Three lower bounds compared for a particle on the 3-sphere

(a) A particle on the unit 3-sphere has H = −∇² + V with V = 9 cos²θ − 2 cos⁴θ (ħ²/2m = 1), where θ is the angle from a pole. E₀ is its lowest energy. Bound E₀ by a solvable potential, by a factorization and by Temple's inequality.
(b) As in (a), with V = 9 cos²θ − 4 cos⁴θ.

Bounds are rounded outwards (lower ones down, upper ones up), and energy variances are rounded up. Gaps, percentages and ratios of misses come from the rounded numbers as printed.

(a) The ground state has no node, so work among functions of θ alone. Here ∇²ψ = ψ″ + 2ψ′ cot θ, with weight sin²θ. With c = cos θ ∈ [−1, 1], V = 9c² − 2c⁴.

Without V, level n is n(n + 2). Since
  V = 9c² − 2c⁴ = c²(9 − 2c²) ≥ 0
min–max gives E₀ ≥ 0.

For real W(θ), integrating ‖ψ′ + Wψ‖² by parts gives H = A†A + U, with A = d/dθ + W and U = V + div W − W², where div W = W′ + 2W cot θ. As A†A ≥ 0, E₀ ≥ inf U, and a number lies under U if the difference can be written with no negative term. With W = ac sin θ, U = (a² − 2)c⁴ + (−a² + 4a + 9)c² − a, and inf U is largest near a = −1.63. For W = −(13c/8) sin θ,
  div W = 13/8 − 13c²/2 and W² = 169c²/64 − 169c⁴/64
  U = 41c⁴/64 − 9c²/64 + 13/8
  U − 1655/1024 = 41c⁴/64 − 9c²/64 + 9/1024 = (9/16)(c² − 1/8)² + 5c⁴/64 ≥ 0
so E₀ ≥ 1655/1024 > 1.616.

Let E₁ be the next level in this sector. Without V, level n is n(n + 2). Since
  V = 9c² − 2c⁴ = c²(9 − 2c²) ≥ 0
min–max gives E₁ ≥ 3. If E₁ ≥ ρ, then (H − E₀)(H − ρ) ≥ 0, so a state of mean energy η < ρ and variance σ² gives Temple's bounds η − σ²/(ρ − η) ≤ E₀ ≤ η.

For ψ = 1 − c²/2, (H − 2)ψ = c⁶ − 13c⁴/2 + 6c² − 1. Averaging over the normalized measure, ⟨cⁿ⁺²⟩/⟨cⁿ⟩ = (n + 1)/(n + 4) and odd moments vanish, so ⟨c²⟩ = 1/4, ⟨c⁴⟩ = 1/8, ⟨c⁶⟩ = 5/64, ⟨c⁸⟩ = 7/128, ⟨c¹⁰⟩ = 21/512 and ⟨c¹²⟩ = 33/1024. Then
  ‖ψ‖² = ⟨c⁴/4 − c² + 1⟩ = 1/32 − 1/4 + 1 = 25/32
  (ψ, (H − 2)ψ) = ⟨−c⁸/2 + 17c⁶/4 − 19c⁴/2 + 13c²/2 − 1⟩ = −7/256 + 85/256 − 19/16 + 13/8 − 1 = −33/128
  ‖(H − 2)ψ‖² = ⟨c¹² − 13c¹⁰ + 217c⁸/4 − 80c⁶ + 49c⁴ − 12c² + 1⟩ = 33/1024 − 273/512 + 1519/512 − 25/4 + 49/8 − 3 + 1 = 349/1024
so η = 2 + (−33/128)/(25/32) = 167/100 and σ² = (349/1024)/(25/32) − (33/100)² < 0.328. Thus E₀ ≥ 167/100 − 0.328/(3 − 167/100) = 18931/13300 > 1.423.

So 1.616 ≤ E₀ ≤ 1.670, a gap of 3.3% of the zero-point energy. Numerically (uncertified) E₀ ≈ 1.6442. On the same scale the lower bounds 0.000, 1.616 and 1.423 miss it by 100%, 1.7% and 13%, and the upper by 1.6%. Here the factorization comes 0.2212/0.0282 ≈ 7.8 times closer than Temple's inequality.

(b) With c = cos θ ∈ [−1, 1], V = 9c² − 4c⁴.

Without V, level n is n(n + 2). Since
  V = 9c² − 4c⁴ = c²(9 − 4c²) ≥ 0
min–max gives E₀ ≥ 0.

With W = ac sin θ, U = (a² − 4)c⁴ + (−a² + 4a + 9)c² − a, and inf U is largest near a = −1.25. For W = −(5c/4) sin θ,
  div W = 5/4 − 5c² and W² = 25c²/16 − 25c⁴/16
  U = −39c⁴/16 + 39c²/16 + 5/4
  U − 5/4 = 39c²/16 − 39c⁴/16 = (39/16)c²(1 − c²) ≥ 0
so E₀ ≥ 5/4 = 1.25.

Without V, level n is n(n + 2). Since
  V = 9c² − 4c⁴ = c²(9 − 4c²) ≥ 0
min–max gives E₁ ≥ 3.

For ψ = 1 − c²/2, (H − 2)ψ = 2c⁶ − 17c⁴/2 + 6c² − 1. Averaging over the normalized measure, ⟨cⁿ⁺²⟩/⟨cⁿ⟩ = (n + 1)/(n + 4) and odd moments vanish, so ⟨c²⟩ = 1/4, ⟨c⁴⟩ = 1/8, ⟨c⁶⟩ = 5/64, ⟨c⁸⟩ = 7/128, ⟨c¹⁰⟩ = 21/512 and ⟨c¹²⟩ = 33/1024. Then
  ‖ψ‖² = ⟨c⁴/4 − c² + 1⟩ = 1/32 − 1/4 + 1 = 25/32
  (ψ, (H − 2)ψ) = ⟨−c⁸ + 25c⁶/4 − 23c⁴/2 + 13c²/2 − 1⟩ = −7/128 + 125/256 − 23/16 + 13/8 − 1 = −97/256
  ‖(H − 2)ψ‖² = ⟨4c¹² − 34c¹⁰ + 385c⁸/4 − 106c⁶ + 53c⁴ − 12c² + 1⟩ = 33/256 − 357/256 + 2695/512 − 265/32 + 53/8 − 3 + 1 = 175/512
so η = 2 + (−97/256)/(25/32) = 303/200 and σ² = (175/512)/(25/32) − (97/200)² < 0.203. Thus E₀ ≥ 303/200 − 0.203/(3 − 303/200) = 81871/59400 > 1.378.

So 1.378 ≤ E₀ ≤ 1.515, a gap of 9.1% of the zero-point energy. Numerically (uncertified) E₀ ≈ 1.5050. On the same scale the lower bounds 0.000, 1.250 and 1.378 miss it by 100%, 17% and 8.4%, and the upper by 0.66%. Here Temple's inequality comes 0.255/0.127 ≈ 2.0 times closer than the factorization.